Weighted clusters for the spin-1/2 Heisenberg model in a field on the bilayer honeycomb lattice, J = (1, 1), h = 2

Spins 1/2 sit on the infinite bilayer honeycomb lattice. Its 2D cell has four sites (A1 to A4), and A2(−1,0) is A2 shifted by (−1,0) cells. Each cell's eight bonds form two symmetry classes:
class 1, J₁ = 1: A1–A2, A1–A2(−1,0), A1–A2(0,−1), A3–A4, A3–A4(1,0), A3–A4(0,1) (in a layer, making separate nets)
class 2, J₂ = 1: A1–A4, A2–A3 (rungs, making dimers)
H = Σ J Sᵢ·Sⱼ − h Σ Sᶻᵢ counts each bond once, with h = 2 and ħ = 1. Bound the ground-state energy per site, e.

Bounds are rounded outwards (lower ones down, upper ones up), and a tiny safety margin can shift even round values. Unless stated otherwise, gaps and percentages come from the printed numbers.

Let c₁, c₂ be the means of ⟨S·S⟩ over each class and m that of ⟨Sᶻ⟩ over the sites. Then e = 1.5 c₁ + 0.5 c₂ − 2m. Let each bond take the field 0.5 |J| from each end. One bond splits by its total Sᶻ, with levels −0.75, 0.25, −0.25, 0.75. Term by term, e ≥ −2 × 0.75 = −1.5000.

Any state bounds e from above. These repeat a unit along the given cell vectors, perhaps with commuting or disjoint gates on top, so that interval arithmetic can evaluate them on the infinite lattice.
optimized unit | repeated by | e ≤
four unentangled spins | (1,0) (0,1) | −0.75 + 10⁻⁶
four spins with 8 commuting gates exp(−iθSᶻSᶻ), one a bond, in local axes | (1,0) (0,1) | −0.8284
one 16-site cluster | (2,−2) (1,1) | −0.8203
one 12-site cluster joined by three 4-site gates | (1,1) (1,−2) | −0.8443

For Anderson's cluster bound, spread one cell's total couplings, 6 for c₁, 2 for c₂ and −8 for m, over the matching terms in a cluster, to make an operator W. Averaged over its symmetry copies, ⟨W⟩ = 4e in the ground state, so e ≥ λ/4 for its lowest eigenvalue λ. The weights can be tuned, and other terms added with weights that cancel over equivalent places, since neither changes that average. These are six of 38 clusters tried with tuned weights, each the best trade-off of bound and simplicity in its size range, except V, picked as a weaker contrast:
I, A1 with its four neighbours: A1, A4, A2, A2(−1,0), A2(0,−1)
II, A1 with its four neighbours and two further sites: A1, A2, A4, A2(−1,0), A2(0,−1), A3(−1,0), A3(0,−1)
III, a class-1 bond with its six neighbours: A1, A2, A3, A4, A1(1,0), A1(0,1), A2(−1,0), A2(0,−1)
IV, a square with its eight neighbours: A1, A2, A3, A4, A1(1,0), A1(0,1), A2(−1,0), A2(0,−1), A3(−1,0), A3(0,−1), A4(1,0), A4(0,1)
V, a class-1 hexagon with six of its twelve neighbours: A1, A2, A1(1,0), A2(1,−1), A1(1,−1), A2(0,−1), A3, A4, A3(0,−1), A4(1,0), A3(1,−1), A4(1,−1)
VI, A1 with its four neighbours and nine further sites: A1, A4, A2, A2(−1,0), A2(0,−1), A3, A3(−1,0), A3(0,−1), A1(1,0), A1(−1,0), A1(0,1), A1(0,−1), A1(1,−1), A1(−1,1)

The table has certified lower bounds on e, with the number of free weights in brackets. The gap is from a row's best bound to the best trial state's energy, relative to that energy's magnitude, 0.8443.
cluster | sites | bonds by class | equal weights | tuned weights | added pair terms | added three-site terms | gap | seconds
I | 5 | 3+1 | −1.3501 | −0.9419 (2) | none free | none free | 12% | 0.2
II | 7 | 5+3 | −1.0884 | −0.9316 (7) | −0.9152 (23) | −0.9065 (78) | 7.4% | 0.8
III | 8 | 6+2 | −1.1287 | −0.9103 (4) | −0.8935 (12) | −0.8877 (33) | 5.1% | 1
IV | 12 | 10+6 | −0.9819 | −0.8874 (3) | −0.8753 (13) | −0.8734 (50) | 3.4% | 7
V | 12 | 12+6 | −0.9215 | none free | none free | none free | 9.1% | 0.9
VI | 14 | 12+4 | −1.1533 | −0.8840 (7) | −0.8710 (27) | not run | 3.2% | 32
On VI, tuned weights close 87% of the gap from −1.1533 and added pair terms 4.2%. The 8 sites of III beat the 12 of V by 0.0338.

Number the sites of IV from 1 to 12. Each row's terms share its weight evenly.
for | terms | equal weight | mean in a ground state of that W | tuned weight
c₁ | 1–2, 3–4 | 1.2 | −0.377 | 2.16
c₁ | 1–7, 1–8, 2–5, 2–6, 3–11, 3–12, 4–9, 4–10 | 4.8 | −0.276 | 3.84
c₂ | 1–4, 2–3 | 2/3 | −0.245 | 1.81
c₂ | 5–11, 6–12, 7–9, 8–10 | 4/3 | 0.010 | 0.19
m | 1, 2, 3, 4 | −8/3 | 0.029 | −6
m | 5, 6, 7, 8, 9, 10, 11, 12 | −16/3 | 0.360 | −2
Equal weights let m be 0.029 on site 1 but 0.360 on the equivalent site 5. Tuning gives these two terms the weights −1.5 and −0.25, and both means become 0.172 in a mixture of the tuned W's lowest states. For total Sᶻ = 1, 2, 3, 4, 5, W's lowest levels are −3.4751, −3.5494, −3.5502, −3.4551, −3.0759, and no other sector goes below the least of them. With these rounded weights, interval Cholesky factorization proves W ≥ −3.5502, so e ≥ −0.8876. The table's −0.8874 comes from a separate certificate, with the weights tuned to seven decimals.

That optimum still tells apart operators that the lattice makes equivalent. Added terms equalize the sets (a), (b) and (c) in turn, each the best of up to four tried, using three of the ten further free weights.
set | added terms | mean just before its turn | weight
(a) | SˣSˣ + SʸSʸ on 1–5, 1–6, 2–7, 2–8, 3–9, 3–10, 4–11, 4–12 | 0.189 | −0.65
(a) | SˣSˣ + SʸSʸ on 5–6, 7–8, 9–10, 11–12 | 0.251 | 0.65
(b) | Sᶻ₁Sᶻ₅, Sᶻ₁Sᶻ₆, Sᶻ₄Sᶻ₁₁, Sᶻ₄Sᶻ₁₂, Sᶻ₂Sᶻ₇, Sᶻ₂Sᶻ₈, Sᶻ₃Sᶻ₉, Sᶻ₃Sᶻ₁₀ | 0.029 | −0.14
(b) | Sᶻ₅Sᶻ₆, Sᶻ₇Sᶻ₈, Sᶻ₉Sᶻ₁₀, Sᶻ₁₁Sᶻ₁₂ | 0.048 | 0.14
(c) | SˣSˣ + SʸSʸ on 1–4, 2–3 | −0.226 | 1.59
(c) | SˣSˣ + SʸSʸ on 5–11, 6–12, 7–9, 8–10 | −0.238 | −1.59
The six earlier weights are now 1.96, 4.04, 0.91, 1.09, −5.84, −2.16. With this rounding, W ≥ −3.5066, so e ≥ −0.8767, a gain of 0.0109. With unrounded weights, the three steps bring 56%, 21% and 23% of the gain. The table's −0.8753 comes from a separate certificate, with all 13 free weights tuned to seven decimals.

The best lower bound is the table's entry for VI with added pair terms, whose certificate isn't printed. So −0.8710 ≤ e ≤ −0.8443, which is 0.0943 to 0.1210 below the unentangled state's −0.75. Diagonalizing 16 sites with periods (2,−2) (1,1) gives an uncertified −0.8648.
uncertified mean | optimum of cluster VI | best trial state | difference × coefficient in e
c₁ | −0.2453 | −0.2242 | 0.0317
c₂ | −0.2452 | −0.2364 | 0.0044
m | 0.1902 | 0.1949 | −0.0094
The last column adds up to 0.0267, which is cluster VI's gap.

Retuning cluster IV, without added terms, at other values of h gives these bounds, beside its uncertified means:
h | e ≥ | c₁ | c₂ | m
0.5 | −0.7286 | −0.36 | −0.34 | 0.03
1 | −0.7582 | −0.34 | −0.31 | 0.08
1.5 | −0.8083 | −0.31 | −0.28 | 0.13
2.5 | −0.9938 | −0.19 | −0.17 | 0.25
3 | −1.1273 | −0.10 | −0.09 | 0.31
4 | −1.5001 | 0.17 | 0.17 | 0.46
Used as a trial state at another h, the original ground state has energy e + (−m)(h − 2), which can't be below that row's bound. Since e ≤ −0.8443, h = 3 gives m ≤ (−1.1273 + 0.8443)/(−1) ≤ 0.283 and h = 1 gives m ≥ (−0.7582 + 0.8443)/1 ≥ 0.086.